Temple and Schur bounds for Ni₃Cr as a three-armed star

Site 1 is Cr³⁺ (s = 3/2); sites 2, 3, 4 are Ni²⁺ (s = 1). H = Σ J Sᵢ·Sⱼ over 3 bonds (model values, cm⁻¹):
J = 25 on 1–3
J = 20 on 1–4
J = 6 on 1–2
Bound E(S), the lowest energy of total spin S, and find the ground state's spin.

Bounds are rounded outwards (lower ones down, upper ones up), and the terms of Schur's sum are rounded up. Errors and differences come from the printed numbers.

With S(…) summing spins, H is H₀ = 20 S₁·S(3,4) plus V = 6 S₁·S₂ + 5 S₁·S₃. If S(3,4) and S(1,3,4) have spins a and b, H₀ has Kambe's levels ε = −10 a(a+1) + 10 b(b+1) − 37.5. Piece by piece,
  5 S₁·S(2,3) ≥ −5×(3/2)×(2 + 1) = −22.5
  S₁·S₂ ≥ −1×(3/2 + 1) = −2.5
Pairs in several pieces get their full J: 5 + 1 = 6 on 1–2. So V ≥ −22.5 − 2.5 = −25.

By Weyl, a sector's nth level is at least its nth ε − 25; ρ is this bound for n = 2. Its first Kambe state has ⟨H⟩ = η ≥ E, where each bond of V adds J × projection factors × the dot product of the groups it joins. V's squared elements w to other states follow from 6j symbols, and only nonzero ones are listed. Temple gives E ≥ η − Σw/(ρ − η) if η < ρ. The Schur complement gives E ≥ L if L < ρ and Σ w/(ε − 25 − L) ≤ η − L.

S = 3/2, 7 multiplets: (a, b) = (2, 1/2) at ε = −90, (2, 3/2) at −60, (1, 1/2) at −50, (1, 3/2) at −20, …
  η = −90 + 6×(−1)×(1/2) + 5×(1/2)×(−9/2) = −104.25, and ρ = −85.
  To (2, 3/2) at −60: w = 6²×5/2 = 90
  To (1, 1/2) at −50: w = 5²×5/16 = 7.8125
  Temple: E ≥ −104.25 − 97.8125/19.25 ≥ −109.34.
  Schur: L = −108.35 works, as 90/23.35 + 7.8125/33.35 ≤ 3.855 + 0.235 = 4.09 ≤ 4.1.

S = 1/2, 5 multiplets: (a, b) = (2, 1/2) at ε = −90, (2, 3/2) at −60, (1, 1/2) at −50, (1, 3/2) at −20, …
  η = −90 + 6×(−1)×(−1) + 5×(1/2)×(−9/2) = −95.25, and ρ = −85.
  To (2, 3/2) at −60: w = 6²×1 = 36
  To (1, 1/2) at −50: w = 5²×5/16 = 7.8125
  Temple: E ≥ −95.25 − 43.8125/10.25 ≥ −99.53.
  Schur: L = −98.3 works, as 36/13.3 + 7.8125/23.3 ≤ 2.707 + 0.336 = 3.043 ≤ 3.05.

Diagonalization certifies −106.8181 ≤ E(3/2) ≤ −106.8180. Errors from that upper end, relative to η − E ≈ −104.25 + 106.818 = 2.568, with Schur and Ritz keeping the lowest Kambe states exactly:
  Weyl: ≥ −115 (319%)
  Temple: ≥ −109.34 (98.2%)
  1 state: ≥ −108.35 (60%), ≤ −104.25 (100%)
  2 states: ≥ −106.916 (3.8%), ≤ −106.62 (7.7%)
  3 states: ≥ −106.834 (0.62%), ≤ −106.755 (2.5%)
  5 states: ≥ −106.8183 (0.012%), ≤ −106.8175 (0.019%)
Second-order perturbation theory, −104.25 − 90/30 − 7.8125/40 ≈ −107.45, is too low by 25% of η − E.

For other spins Weyl gives E(5/2) ≥ −85 from (2, 3/2), E(7/2) ≥ −35 from (2, 5/2), E(9/2) ≥ 35 from (2, 7/2). So S = 3/2 is lowest, by between −98.3 + 106.818 = 8.518 and −95.25 + 106.8181 = 11.5681 cm⁻¹.